Adsorbed layer on the checkerboard lattice, with a hard core, V₂, V₂′, V₄ and V₅

The infinite checkerboard lattice consists of the integer points (x, y) with x + y odd, with metric R² = x² + y². Only symmetries that also keep the grid of points with x and y both even count. Each site has an occupation n = 0 or 1, and H = Σ V nᵢnⱼ, counting each pair once, with couplings labelled by symmetry class. No two particles may form a pair of class 1. The particles model adatoms on the bridge sites of an fcc(100) face, ignoring any lower symmetry of the substrate.

class | R² | example | pairs per site
1 | 2 | (1,0) to (0,1) | 2
2 | 4 | (−1,0) to (1,0) | 1
2′ | 4 | (0,1) to (2,1) | 1
4 | 10 | (3,0) to (0,1) | 4
5 | 16 | (−3,0) to (1,0) | 1

Bound the least energy per site E₀ at each coverage θ from 0 to close packing, for (V₂, V₂′, V₄, V₅) = (6, −4, 1, 3), (3, −2, 1, 2), (5, 1, 1, 1), (20, 6, −11, 3) and (4, −1, −1, 1).

With spatial averages θ = ⟨n⟩ and P = ⟨nᵢnⱼ⟩, the energy per site is E = V₂P₂ + V₂′P₂′ + 4V₄P₄ + V₅P₅. An inequality that holds in every state of a small cluster can be averaged over all the cluster's symmetry images. That makes it a linear constraint on these moments in any configuration, periodic or not. Below, a, b, c, … are the values on a cluster's sites, in order, and brackets give the classes of their pairs. Coexisting domains of two structures attain the chord between their points (θ, E). Kanamori's method proves a chord to be E₀ by writing E minus the chord as a sum of nonnegative terms.

For (6, −4, 1, 3), E = 6P₂ − 4P₂′ + 4P₄ + 3P₅. A search of periodic cells suggests these structures, with moments (θ, P₂, P₂′, P₄, P₅):
I: the empty lattice; (0, 0, 0, 0, 0); E = 0
II: particles only where y ≡ 1 mod 6 (6-site cell); (1/6, 0, 1/6, 0, 0); E = −2/3
III: particles only at (0,1), (2,1), (4,1), (−1,4), with periods (6,0), (0,6) (18-site 3×3 cell); (2/9, 0, 1/6, 1/18, 0); E = −4/9
IV: particles only where 4x + 3y ≡ 0, 3, 5, 11, 13, 19, 21 mod 24 (24-site cell); (7/24, 1/8, 1/4, 1/24, 0); E = −1/12
V: particles only where y ≡ 1, 3 mod 6 (6-site cell); (1/3, 1/6, 1/3, 0, 1/6); E = 1/6
VI: particles only where x ≡ 0 mod 2 (2-site cell); (1/2, 1/2, 1/2, 0, 1/2); E = 5/2

On the triangle a (1,0), b (−2,1), c (0,1) [ac excluded; bc in class 2′; ab in 4], the integer N = a−b+c has ⟨N⟩ = θ and ⟨N²⟩ = 3θ − 2P₂′ − 2P₄, so N(N−1) ≥ 0 gives L₁ = θ − P₂′ − P₄ ≥ 0.
Chord I–II is exact, as E + 4θ = 4L₁ + 6P₂ + 8P₄ + 3P₅ ≥ 0.
On the 7-site cluster a (0,−1), b (−1,0), c (1,0), d (3,0), e (0,1), f (3,2), g (0,3), add these lines, whose means follow the arrows:
  −(a + b + c + e + g) → −5θ
  ae + bc + cd + eg → 4P₂
  −df → −P₂′
  ad + bg + cg + de + fg → 5P₄
  ag + bd → 2P₅
Over 56 allowed states the least sum is −1, so L₂ = 1 − 5θ + 4P₂ − P₂′ + 5P₄ + 2P₅ ≥ 0.
Chord II–III is exact, as E − (4θ − 4/3) = (8/3)L₁ + (4/3)L₂ + (2/3)P₂ + (1/3)P₅ ≥ 0.
On a (0,−1), b (−1,0), c (1,0), d (3,0), e (0,1) [ab, ac, be, ce excluded; ae, bc, cd in 2; ad, de in 4; bd in 5], N = a+b+c+d+e has ⟨N⟩ = 5θ and ⟨N²⟩ = 5θ + 6P₂ + 4P₄ + 2P₅, so (N−1)(N−2) ≥ 0 gives L₃ = 1 − 5θ + 3P₂ + 2P₄ + P₅ ≥ 0.
Chord III–IV is exact, as E − ((26/5)θ − 8/5) = (14/5)L₁ + (6/5)L₂ + (2/5)L₃ + (1/5)P₅ ≥ 0.
On a (1,−2), b (0,−1), c (−1,0), d (1,0), e (3,0), f (0,1), g (2,1), add:
  2a − 2(b + c + d + e + g) → −8θ
  2(cd + de) → 4P₂
  −ad → −P₂′
  2(be + cg) − (af + ag) → 2P₄
  2ce → 2P₅
  2bg − (ac + ae) → 0, in a further class 3, with R² = 8
Over 32 allowed states the least sum is −2, so L₄ = 2 − 8θ + 4P₂ − P₂′ + 2P₄ + 2P₅ ≥ 0.
Chord IV–V is exact, as E − (6θ − 11/6) = (5/2)L₁ + (7/6)L₂ + (1/3)L₄ ≥ 0.
On a (0,−1), b (−3,0), c (1,0), d (0,1) [ac, cd excluded; ad in 2; ab, bd in 4; bc in 5], N = a+b+c+d has ⟨N⟩ = 4θ and ⟨N²⟩ = 4θ + 2P₂ + 4P₄ + 2P₅, so (N−1)(N−2) ≥ 0 gives L₅ = 1 − 4θ + P₂ + 2P₄ + P₅ ≥ 0.
On the square a (0,−1), b (−1,0), c (1,0), d (0,1) [ab, ac, bd, cd excluded; ad, bc in 2], N = a+b+c+d has ⟨N⟩ = 4θ and ⟨N²⟩ = 4θ + 4P₂, so (N−1)(N−2) ≥ 0 gives L₆ = 1 − 4θ + 2P₂ ≥ 0.
Chord V–VI is exact, as E − (14θ − 9/2) = 4L₁ + 3L₅ + (3/2)L₆ + 2P₄ ≥ 0.
On (1,0), (0,1) [excluded], L₇ = ⟨(1−a)(1−b)⟩ = 1 − 2θ ≥ 0.
Also 1/2 − θ = (1/2)L₇, so VI is close-packed.

So at chemical potential μ the ground state has θ = 1/6 for −4 < μ < 4, θ = 2/9 for 4 < μ < 26/5, θ = 7/24 for 26/5 < μ < 6 and θ = 1/3 for 6 < μ < 14. A linear program at fixed θ also bounds E₀, starting from the range that the one-site moment leaves each term alone (Fréchet's inequalities). The table gives its bound at the θ of II, III, IV, V and VI as larger clusters are admitted, and the worst gap there, relative to |E| = 5/2 of VI.

θ | 1/6 | 2/9 | 7/24 | 1/3 | 1/2 | gap
each term alone (Fréchet) | −2/3 | −8/9 | −7/6 | −4/3 | −2 | 180%
plus L on ≤ 2 sites | −2/3 | −8/9 | −7/6 | −4/3 | −2 | 180%
plus L on ≤ 3 sites | −2/3 | −8/9 | −7/6 | −4/3 | −2 | 180%
plus L on ≤ 4 sites | −2/3 | −8/9 | −5/12 | 1/6 | 5/2 | 18%
plus L on ≤ 5 sites | −2/3 | −2/3 | −11/48 | 1/6 | 5/2 | 8.9%
plus L on ≤ 7 sites | −2/3 | −4/9 | −1/12 | 1/6 | 5/2 | 0

For (3, −2, 1, 2), E = 3P₂ − 2P₂′ + 4P₄ + 2P₅. The candidates are:
I: θ = 0, E = 0
II: θ = 1/6, E = −1/3
VII: particles only where y ≡ 1, 3 mod 8 (8-site cell); (1/4, 1/8, 1/4, 0, 0); E = −1/8
V: θ = 1/3, E = 1/6
VI: θ = 1/2, E = 3/2

Chord I–II is exact, as E + 2θ = 2L₁ + 3P₂ + 6P₄ + 2P₅ ≥ 0.
Chord II–VII is exact, as E − ((5/2)θ − 3/4) = (5/4)L₁ + (3/4)L₂ + (3/2)P₄ + (1/2)P₅ ≥ 0.
On a (−2,−1), b (−3,0), c (1,0), d (1,2), e (0,3) [ab, de excluded; cd in 2′; ac, ce in 4; bc in 5; ad, be in a further class 6, with R² = 18; ae, bd in a further class 7, with R² = 20], N = a+b+2c−d+e has ⟨N⟩ = 4θ and ⟨N²⟩ = 8θ − 4P₂′ + 8P₄ + 4P₅, so (N−1)(N−2) ≥ 0 gives L₈ = 1 − 2θ − 2P₂′ + 4P₄ + 2P₅ ≥ 0.
Chord VII–V is exact, as E − ((7/2)θ − 1) = (3/4)L₁ + (3/4)L₂ + (1/4)L₈ ≥ 0.
Chord V–VI is exact, as E − (8θ − 5/2) = (3/2)L₆ + L₈ ≥ 0.
So θ = 1/6 for −2 < μ < 5/2, θ = 1/4 for 5/2 < μ < 7/2 and θ = 1/3 for 7/2 < μ < 8.

For (5, 1, 1, 1), E = 5P₂ + P₂′ + 4P₄ + P₅. The candidates are:
I: θ = 0, E = 0
VIII: particles only where 2x + y ≡ 1 mod 6 (6-site cell); (1/6, 0, 0, 0, 0); E = 0
IX: particles only at (1,0), with periods (2,2), (2,−2) (4-site √2×√2 cell); (1/4, 0, 0, 0, 1/4); E = 1/4
X: particles only where 2x + y ≡ 1, 3 mod 6 (6-site cell); (1/3, 1/6, 1/6, 0, 1/6); E = 7/6
VI: θ = 1/2, E = 7/2

Chord I–VIII is exact, as E = 5P₂ + P₂′ + 4P₄ + P₅ ≥ 0.
On a (0,−1), b (2,−1), c (−1,0), d (1,0), e (3,0), f (0,1), g (−1,2), k (0,3), add:
  −(a + c + d + e + f + k) → −6θ
  af + cd + de + fk → 4P₂
  ae + ag + bc + ck + dk + ef → 6P₄
  ak + ce → 2P₅
  ek − bg → 0, in class 6
Over 51 allowed states the least sum is −1, so L₉ = 1 − 6θ + 4P₂ + 6P₄ + 2P₅ ≥ 0.
Chord VIII–IX is exact, as E − (3θ − 1/2) = (1/2)L₉ + 3P₂ + P₂′ + P₄ ≥ 0.
On the square a (1,0), b (0,1), c (2,1), d (1,2) [ab, ac, bd, cd excluded; ad, bc in 2′], N = a+b+c+d has ⟨N⟩ = 4θ and ⟨N²⟩ = 4θ + 4P₂′, so (N−1)(N−2) ≥ 0 gives L₁₀ = 1 − 4θ + 2P₂′ ≥ 0.
Chord IX–X is exact, as E − (11θ − 5/2) = (3/2)L₆ + (1/2)L₉ + (1/2)L₁₀ + P₄ ≥ 0.
Chord X–VI is exact, as E − (14θ − 7/2) = L₅ + 2L₆ + (1/2)L₁₀ + 2P₄ ≥ 0.
So θ = 1/6 for 0 < μ < 3, θ = 1/4 for 3 < μ < 11 and θ = 1/3 for 11 < μ < 14. At θ = 1/2 the linear program's bound, with Fréchet's inequalities always kept, drops from 7/2 to 3 without L₁₀. No other single L matters there.

For (20, 6, −11, 3), E = 20P₂ + 6P₂′ − 44P₄ + 3P₅. The candidates are:
I: θ = 0, E = 0
XI: particles only where 3x + y ≡ 1 mod 8 (8-site cell); (1/4, 0, 0, 1/8, 0); E = −11/2
XII: particles only where 2x − y ≡ 0, 2 mod 7 (14-site cell); (2/7, 1/14, 1/14, 1/7, 0); E = −31/7
XIII: particles only where y ≡ 0 mod 3 (6-site cell); (1/3, 1/6, 1/6, 1/6, 1/6); E = −5/2
XIV: particles only where y ≡ 0, 3, 5 mod 8 (8-site cell); (3/8, 1/4, 1/4, 1/8, 1/8); E = 11/8
VI: θ = 1/2, E = 29/2

On a (0,−1), b (1,0), c (3,0), d (0,1) [ab, bd excluded; ad, bc in 2; ac, cd in 4], N = a+b−c+d has ⟨N⟩ = 2θ and ⟨N²⟩ = 4θ − 4P₄, so N(N−1) ≥ 0 gives L₁₁ = θ − 2P₄ ≥ 0.
Chord I–XI is exact, as E + 22θ = 22L₁₁ + 20P₂ + 6P₂′ + 3P₅ ≥ 0.
Chord XI–XII is exact, as E − (30θ − 13) = 10L₆ + 3L₁₀ + 22L₁₁ + 3P₅ ≥ 0.
On a (1,−2), b (0,−1), c (2,−1), d (−1,0), e (1,0), f (3,0), g (−2,1), k (0,1), l (2,1), m (−1,2), o (1,2), p (3,2), r (0,3), s (2,3), add:
  5(p + s) + 4(e + k) + 2(l + o) − (c + m) − 2(b + d) − 3(a + g) → 10θ
  −(cl + ls + mo + op) − 2(bk + de) → −8P₂
  4(bc + dm) − (ae + eo + gk + kl) − 2(fp + rs) → 0, in class 2′
  2(bm + cd) − (al + co + es + go + kp + lm) − 4(bo + cp + dl + er + fk + fs + ms + pr) − 5(ak + eg) → −44P₄
  2(br + cs + df + mp) → 8P₅
  4(ad + af + bg + gr) − (ep + ks) − 3(ck + em) − 4(bl + do) → 0, in class 3
  4ag + 2fr − 2(bp + cm + ds) → 0, in class 6
Over 573 allowed states the least sum is −4, so L₁₂ = 2 + 5θ − 4P₂ − 22P₄ + 4P₅ ≥ 0.
Chord XII–XIII is exact, as E − ((81/2)θ − 16) = (23/2)L₆ + 3L₁₀ + (55/4)L₁₁ + (3/4)L₁₂ ≥ 0.
On a (0,−1), b (−1,0), c (1,0), d (3,0), e (0,1), f (2,1), g (1,2), add:
  d + f − (b + e + g) → −θ
  2ae − 2cd → 0, in class 2
  −ef → −P₂′
  −(bf + de) − 2ad → −4P₄
  bd → P₅
  bg + dg − 2af → 0, in class 3
Over 29 allowed states the least sum is −1, so L₁₃ = 1 − θ − P₂′ − 4P₄ + P₅ ≥ 0.
Chord XIII–XIV is exact, as E − (93θ − 67/2) = 32L₁ + 10L₆ + (41/2)L₁₀ + 3L₁₃ ≥ 0.
On (−1,0), (1,0), (3,0) [ab, bc in 2; ac in 5], (a−b+c)(a−b+c−1) ≥ 0 gives L₁₄ = θ − 2P₂ + P₅ ≥ 0.
Chord XIV–VI is exact, as E − (105θ − 38) = 44L₁ + 13L₆ + 25L₁₀ + 3L₁₄ ≥ 0.
So θ = 1/4 for −22 < μ < 30, θ = 2/7 for 30 < μ < 81/2, θ = 1/3 for 81/2 < μ < 93 and θ = 3/8 for 93 < μ < 105. At θ = 1/2 the linear program's bound drops from 29/2 to 9 without L₁ and 5/2 without L₁₀. No other single L matters there.

For (4, −1, −1, 1), E = 4P₂ − P₂′ − 4P₄ + P₅. The candidates are:
I: θ = 0, E = 0
XV: particles only at (3,0), (−2,1), (0,1), (3,2), with periods (4,4), (4,−4) (16-site 2√2×2√2 cell); (1/4, 0, 1/8, 1/8, 0); E = −5/8
XVI: particles only where 3x + 2y ≡ 0, 3, 7, 11, 14 mod 18 (18-site cell); (5/18, 1/18, 1/9, 5/36, 0); E = −4/9
XIII: θ = 1/3, E = 0
XIV: θ = 3/8, E = 3/8
VI: θ = 1/2, E = 2

Chord I–XV is exact, as E + (5/2)θ = L₁ + (3/2)L₁₁ + 4P₂ + P₅ ≥ 0.
On a (1,−2), b (0,−1), c (−1,0), d (1,0), e (3,0), f (−2,1), g (0,1), k (2,1), l (1,2), m (0,3), add:
  2(k + l) + d + e + g + m → 8θ
  −(de + gm) → −2P₂
  −(ad + dl + fg + gk) → −4P₂′
  −(ag + ak + be + cm + df + dm + eg + fl) − 2(bl + ck) → −12P₄
  bm + ce → 2P₅
  ac + ae + bf + fm − 2(bk + cl) → 0, in class 3
  af − em → 0, in class 6
Over 136 allowed states the least sum is 0, so L₁₅ = 4θ − P₂ − 2P₂′ − 6P₄ + P₅ ≥ 0.
Chord XV–XVI is exact, as E − ((13/2)θ − 9/4) = (9/4)L₆ + (1/2)L₁₁ + (1/2)L₁₅ + (1/2)P₅ ≥ 0.
On a (−1,−2), b (1,−2), c (3,−2), d (0,−1), e (2,−1), f (−1,0), g (1,0), k (3,0), l (−2,1), m (0,1), o (2,1), p (4,1), r (−1,2), s (1,2), t (3,2), u (0,3), v (2,3), add:
  2(a + b + c + g) → 8θ
  −2(dm + eo) → −4P₂
  2mo − 2(af + bg + ck + uv) → −6P₂′
  −(ds + es + gu + gv) − 2(al + am + bm + bo + co + cp + gl + gp + rv + tu) → −24P₄
  2(ac + du + ev) → 6P₅
  2(lu + pv) − (fs + gr + gt + ks) → 0, in class 3
Over 2,646 allowed states the least sum is −2, so L₁₆ = 1 + 4θ − 2P₂ − 3P₂′ − 12P₄ + 3P₅ ≥ 0.
Chord XVI–XIII is exact, as E − (8θ − 8/3) = (7/3)L₆ + (1/3)L₁₆ ≥ 0.
Chord XIII–XIV is exact, as E − (9θ − 3) = 2L₆ + L₁₃ ≥ 0.
Chord XIV–VI is exact, as E − (13θ − 9/2) = 4L₁ + 3L₆ + (3/2)L₁₀ + L₁₄ ≥ 0.
So θ = 1/4 for −5/2 < μ < 13/2, θ = 5/18 for 13/2 < μ < 8, θ = 1/3 for 8 < μ < 9 and θ = 3/8 for 9 < μ < 13. At θ = 1/2 the linear program's bound drops from 2 to 3/2 without L₁ and 3/2 without L₁₀. No other single L matters there.

The searches whose results were kept took 2 s.